CH⁶⁺ at a bond length of 1, lowest δ state: a short moment bootstrap, with its complete proof

An electron moves around two fixed nuclei on the z axis: A, of charge 6, at z = −0.5, and B, of charge 1, at z = 0.5. Its distances are a from A and b from B. E is the lowest level with angular momentum 2 about the z axis. In atomic units, without the constant Coulomb energy between A and B,
  H = −∇²/2 + V, with V = −6/a − 1/b.
A large variational calculation gives a computed E, which guides the searches but is not used in the proofs. The task is to bound E from both sides without a basis set, by a proof that can be checked by hand.

Use the prolate spheroidal coordinates λ = a + b and μ = a − b, and let p = λ² − μ², so that λ ≥ 1, −1 ≤ μ ≤ 1 and V = 10μ/p − 14λ/p. The lowest state is unique and has no nodes beyond those that its symmetry forces, so it is χ times a function of λ and μ, where χ = (x + iy)². As ∇²χ = 0, ∇²(χf) = χΔf, where Δf = ∇²f + 2∇χ·∇f/χ. Then
  |∇λ|² = 4(λ² − 1)/p, |∇μ|² = 4(1 − μ²)/p, ∇λ·∇μ = 0, Δλ = 24λ/p, Δμ = −24μ/p.

Let ψ be the lowest state, ⟨X⟩ the mean of X with weight |ψ|², and g = ∇ ln(ψ/χ). For any function f, ⟨f(H − E)⟩ = 0, which after integrating by parts reads
  ⟨f|g|²/2 + f(V − E) − Δf/4⟩ = 0.
For any vector field Y, integrating by parts gives
  ⟨Y·g + div Y/2⟩ = 0,
where div includes the weight |χ|², so that div(h∇v) = ∇h·∇v + hΔv. Here Y and ∇f must stay bounded near the charges, have no jumps, and grow at most like a power, so that no boundary term is left. The bootstrap keeps a few of these identities, forgets that they come from a wave function, and allows any probability distribution of the configuration and of g that satisfies them. The bound is the lowest energy of any allowed distribution. An identity that this distribution already satisfies can't improve it alone. One that it violates may not either, if other distributions tie with it. To prove a bound, add the identities with multipliers, so that f and Y become sums. Completing the square in g gives
  ⟨f(V − E) − Δf/4 + div Y/2 − |Y|²/(2f)⟩ ≤ 0, provided that f ≥ 0.
So if the function in these brackets is nowhere negative with E₀ in place of E, then (E − E₀)⟨f⟩ ≥ 0, and E ≥ E₀. “Proved” means that this was verified rigorously for all configurations by Bernstein subdivision. Proved bounds are rounded outwards, the window comes from the printed bounds, and its percentage is rounded up. Limits are for ε → 0⁺, and a vanishing probability can still add to a mean that is large there. The distributions are rounded, so they meet even the kept identities only to within about 3% of their terms.

Each round scans a list of 8 simple identities for single additions, taking each f with its matching Y. It also looks for groups, by adding all the identities up to some degree and, if they gain, dropping the least useful in turn. It sets aside additions that gain too little, are numerically doubtful, or would bring more than 6 new identities or 12 in all. Of the rest it keeps the one with the largest estimate of ln(old gap/new gap)/(n + 1), even if another has a better bound. Here n is the number of identities added, and the gap is to the computed E. Any other additions shown are picked afterwards, and only if their bounds are worse and don't nearly tie. The tests on the distributions also come afterwards, and play no part in the choice.

Start with (1) and (2):
  (1) f = 1: ⟨|g|²⟩/2 + 10⟨μ/p⟩ − 14⟨λ/p⟩ − E = 0.
  (2) Y = ∇λ: ⟨∇λ·g⟩ + 12⟨λ/p⟩ = 0.
With f = 1 and Y = 2∇λ, E ≥ −8 is proved.
The allowed distribution with the lowest energy is about this one (computed), which no wave function has:
  probability 1 at λ = 1/ε + 1, μ = 0 (far away, in the midplane), with g = −2∇λ
  probability 1.3ε at λ = 1, μ = ε − 1 (at A), with g = −2∇λ

Round 1. Some of the candidate identities, tested on this distribution with E = −8:
  (3) Y = ∇μ: ⟨∇μ·g⟩ − 12⟨μ/p⟩ = 0.
    Here the left side is 0 + 7.80 ≈ 7.80.
  (4) f = λ: ⟨λ|g|²⟩/2 − 6⟨λ/p⟩ − 14⟨λ²/p⟩ + 10⟨λμ/p⟩ − E⟨λ⟩ = 0.
    Here the left side tends to +∞.
  (5) Y = λ∇λ: ⟨λ∇λ·g⟩ + 14⟨λ²/p⟩ − 2⟨1/p⟩ = 0.
    Here the left side tends to −∞.
  (6) Y = μ∇λ: ⟨μ∇λ·g⟩ + 12⟨λμ/p⟩ = 0.
    Here the left side is 0 − 7.80 ≈ −7.80.
Adding identities to those kept so far would give (computed):
  (3): E ≥ −2.7
  (4) and (5): E ≥ −5.0
  (6): no gain (meaning under about 1% of what is left to gain)
Keep (3). The optimum is near f = 1 and Y = 1.17∇λ + 0.833∇μ.
One more round was tried, but did not end in a better proved bound. The best bound proved along the way, by Bernstein subdivision, is E ≥ −2.724, with f = 1 and Y = 1.167∇λ + 0.833∇μ.

For a short proof, settle for E₀ = −2.74. Try larger and larger scales for the multipliers, rounding them to whole numbers one at a time and optimizing the rest again. The shortest proof found has f = 6 and Y = 7∇λ + 5∇μ. Then
  Δf = 0
  div Y = 24(7λ − 5μ)/p
  |Y|² = 196(λ² − 1)/p + 100(1 − μ²)/p
  U = f(V − E₀) − Δf/4 + div Y/2 = 16.44
No term of f is negative, so it remains to show that 2fU ≥ |Y|². Multiply by D = 25(λ² − μ²), which is positive:
  2DU = 822λ² − 822μ²
  D|Y|² = −2400 + 4900λ² − 2500μ²
  N = D(2fU − |Y|²) = 2400 + 32λ² − 2432μ²
Take out factors that can't be negative in any configuration:
  N = 32(λ² − 1) + 2432(1 − μ²)
In the final forms, every term is a product of squares and of factors that are nonnegative in the allowed ranges, so N ≥ 0 everywhere, and E ≥ −2.74.

For an upper bound, try ψ = χP exp(−S), with S = αλ and P a polynomial. With the parameters optimized (computed), a constant polynomial gives −2.439.
For one more term in it, 10 candidates are tried. The best, and a few of those that do clearly worse, would give:
  μ: −2.571
  λ²μ²: −2.439
  λμ: −2.544
Keep μ.

Take S = 9λ/8 and P = 4 − 3μ. By the variational principle E ≤ ⟨WP² + |∇P|²/2⟩/⟨P²⟩, where ⟨X⟩ is now the mean of X with weight |χ|² exp(−2S). Here
  W = V + ΔS/2 − |∇S|²/2 = (81 − 16λ + 320μ − 81λ²)/(32p)
  P² = 16 − 24μ + 9μ²
  |∇P|²/2 = 18(1 − μ²)/p
The volume element times |χ|² is proportional to (1 − μ²)²(λ² − 1)²(λ² − μ²), with μ from −1 to 1 and λ from 1 to ∞. Every integrand is then a polynomial times exp(−kλ), and the integrals Aₙ of λⁿ exp(−kλ) obey Aₙ = A₀ + nAₙ₋₁/k. This gives ⟨1/p⟩ ≈ 0.1235, ⟨λ/p⟩ ≈ 0.3353, ⟨μ/p⟩ = 0, ⟨λ²/p⟩ ≈ 1.018, ⟨λμ/p⟩ = 0, ⟨μ²/p⟩ ≈ 0.01764, ⟨μ⟩ = 0, ⟨λ²μ/p⟩ = 0, ⟨λμ²/p⟩ ≈ 0.04790, ⟨μ³/p⟩ = 0, ⟨μ²⟩ ≈ 0.1395 and ⟨λ²μ²/p⟩ ≈ 0.1454.
With the exact means, ⟨P²⟩ ≈ 17.255 and ⟨WP² + |∇P|²/2⟩ ≈ −44.350, which proves E ≤ −2.570.

Together, −2.74 ≤ E ≤ −2.570, a window of 0.17. The continuum for this symmetry starts at 0, so the state is bound, and the window is at most 6.7% of its binding energy.